Lowest level of a polyomino of 14 squares with repulsive walls

A · · · ·
B · C D E
F G H I J
K L M N ·

In the union of these 14 unit squares, a particle has the energy ∫|∇ψ|² + ∮αψ², so that ∂ψ/∂n + αψ = 0 on the boundary. Here α = 2 on every wall. Bound the lowest eigenvalue λ, in the continuum. Which shared edges matter most to the lower bound?

Bounds are rounded outwards (lower ones down, upper ones up). Gaps and losses come from the printed bounds.

A constant ψ gives λ ≤ (2×20)/14 = 20/7. Along a straight run of squares, the energy per unit probability is at least the lowest level of an interval with the same length and end coefficients.

direction | runs | length | α at the ends | level ≥
along x | A, B | 1 | 2, 2 | 2.960
along x | CDE | 3 | 2, 2 | 0.631
along x | FGHIJ | 5 | 2, 2 | 0.276
along x | KLMN | 4 | 2, 2 | 0.399
along y | ABFK | 4 | 2, 2 | 0.399
along y | CHM, DIN | 3 | 2, 2 | 0.631
along y | EJ, GL | 2 | 2, 2 | 1.159

No square's two runs are cheaper than F's, so slicing gives λ ≥ 0.675.

From above, try a piecewise bilinear ψ with these corner values:

 0  0  ·  ·  ·  ·
 1  0  3  8  7  2
 3  5 11 20 16  6
 4 12 19 20 10  2
 2  6  8  8  3  ·

Summed over A to N, ∫|∇ψ|² = (4 + 84 + 910 + 708 + 616 + 282 + 592 + 310 + 384 + 640 + 328 + 580 + 796 + 904)/6 = 3569/3 and ∫ψ² = (4 + 222 + 4420 + 6204 + 2464 + 1428 + 5266 + 11164 + 9984 + 2920 + 1456 + 4840 + 7204 + 4228)/36 = 15451/9. The integral of ψ² is 1657/3 where α = 2. So λ ≤ 20649/15451 ≤ 1.337.

Hersch's method gives each shared edge its own number p, and adds p∫ψ² over that edge to the energy on one side and −p∫ψ² on the other, which changes nothing in total. Each square then separates into intervals with these Robin coefficients at their ends (α at walls), and λ is at least the lowest square's level. The table gives each interval's two coefficients and its ground state, with rounded constants and coordinates measured within the square, and adds up the exact levels, each rounded down.

square | x ends: ground state | y ends: ground state | level ≥
A | (2, 2): cos(1.72x − 0.86) | (−1.361, 2): sinh(1.32(1−y) + 0.79) | 2.960 − 1.748 = 1.212
B | (2, 2): cos(1.72x − 0.86) | (−1.325, 1.361): sinh(1.32(1−y) + 2.1) | 2.960 − 1.749 = 1.211
C | (2, −0.052): sin(1.04x + 0.48) | (−0.604, 2): sin(0.358(1−y) + 0.18) | 1.083 + 0.127 = 1.210
D | (0.052, 0.499): cos(0.696x − 0.075) | (−0.278, 2): sin(0.853(1−y) + 0.40) | 0.484 + 0.726 = 1.210
E | (−0.499, 2): sin(0.577(1−x) + 0.28) | (−0.185, 2): sin(0.938(1−y) + 0.44) | 0.332 + 0.879 = 1.211
F | (2, −0.538): sin(0.508x + 0.25) | (0.04, 1.325): cos(0.977y − 0.041) | 0.258 + 0.953 = 1.211
G | (0.538, −0.437): sinh(0.360x + 0.81) | (0.131, 2): sin(1.16(1−y) + 0.52) | −0.130 + 1.341 = 1.211
H | (0.437, 0.076): cos(0.681x − 0.57) | (0.225, 0.604): cos(0.864y − 0.25) | 0.464 + 0.747 = 1.211
I | (−0.076, 0.761): cos(0.712x + 0.11) | (0.48, 0.278): cos(0.839y − 0.52) | 0.507 + 0.704 = 1.211
J | (−0.761, 2): sinh(0.448(1−x) + 0.23) | (2, 0.185): sin(1.19y + 0.54) | −0.202 + 1.413 = 1.211
K | (2, −0.612): sin(0.334x + 0.17) | (2, −0.04): sin(1.05y + 0.48) | 0.111 + 1.101 = 1.212
L | (0.612, −0.204): cos(0.499x − 0.89) | (2, −0.131): sin(0.982y + 0.46) | 0.248 + 0.963 = 1.211
M | (0.204, 0.207): cos(0.630x − 0.31) | (2, −0.225): sin(0.903y + 0.42) | 0.397 + 0.814 = 1.211
N | (−0.207, 2): sin(0.919(1−x) + 0.43) | (2, −0.48): sin(0.607y + 0.29) | 0.843 + 0.368 = 1.211

Hence λ ≥ 1.210, set by C and D. Subdividing tightens this. Each row below uses the optimal p on its grid for the lower bound, and Rayleigh–Ritz with piecewise biquadratic functions for the upper one. Graded parts grow as 1:3:5:… from both ends.

parts per side | numbers p | functions | lower | upper | gap/upper | time
1 | 18 | 77 | 1.211 | 1.232 | 1.7% | 7 ms
2 equal | 92 | 265 | 1.2231 | 1.2298 | 0.54% | 20 ms
4 graded | 408 | 977 | 1.2272 | 1.2294 | 0.18% | 40 ms
8 graded | 1712 | 3745 | 1.22875 | 1.22932 | 0.046% | 0.1 s
16 graded | 7008 | 14657 | 1.22916 | 1.22932 | 0.013% | 0.7 s

The undivided squares give 1.211 with optimal p. Here one edge at a time is held at p = 0, a plain Neumann cut, and the others are re-optimized.

edge | size of its best p | λ ≥ | loss
I–J | 0.76 | 1.128 | 0.083
C–H | 0.60 | 1.132 | 0.079
G–H | 0.44 | 1.161 | 0.050
I–N | 0.48 | 1.162 | 0.049
B–F | 1.33 | 1.172 | 0.039
K–L | 0.61 | 1.182 | 0.029
F–G | 0.54 | 1.186 | 0.025
D–E | 0.50 | 1.186 | 0.025
D–I | 0.28 | 1.194 | 0.017
H–M | 0.23 | 1.196 | 0.015
L–M | 0.20 | 1.203 | 0.008
M–N | 0.21 | 1.204 | 0.007
G–L | 0.13 | 1.208 | 0.003
E–J | 0.19 | 1.208 | 0.003

No other edge costs more than the last row. The largest p, 1.36 at A–B, isn't the most needed: its two squares hold 0.5% of the best trial state, and those of I–J hold 20%.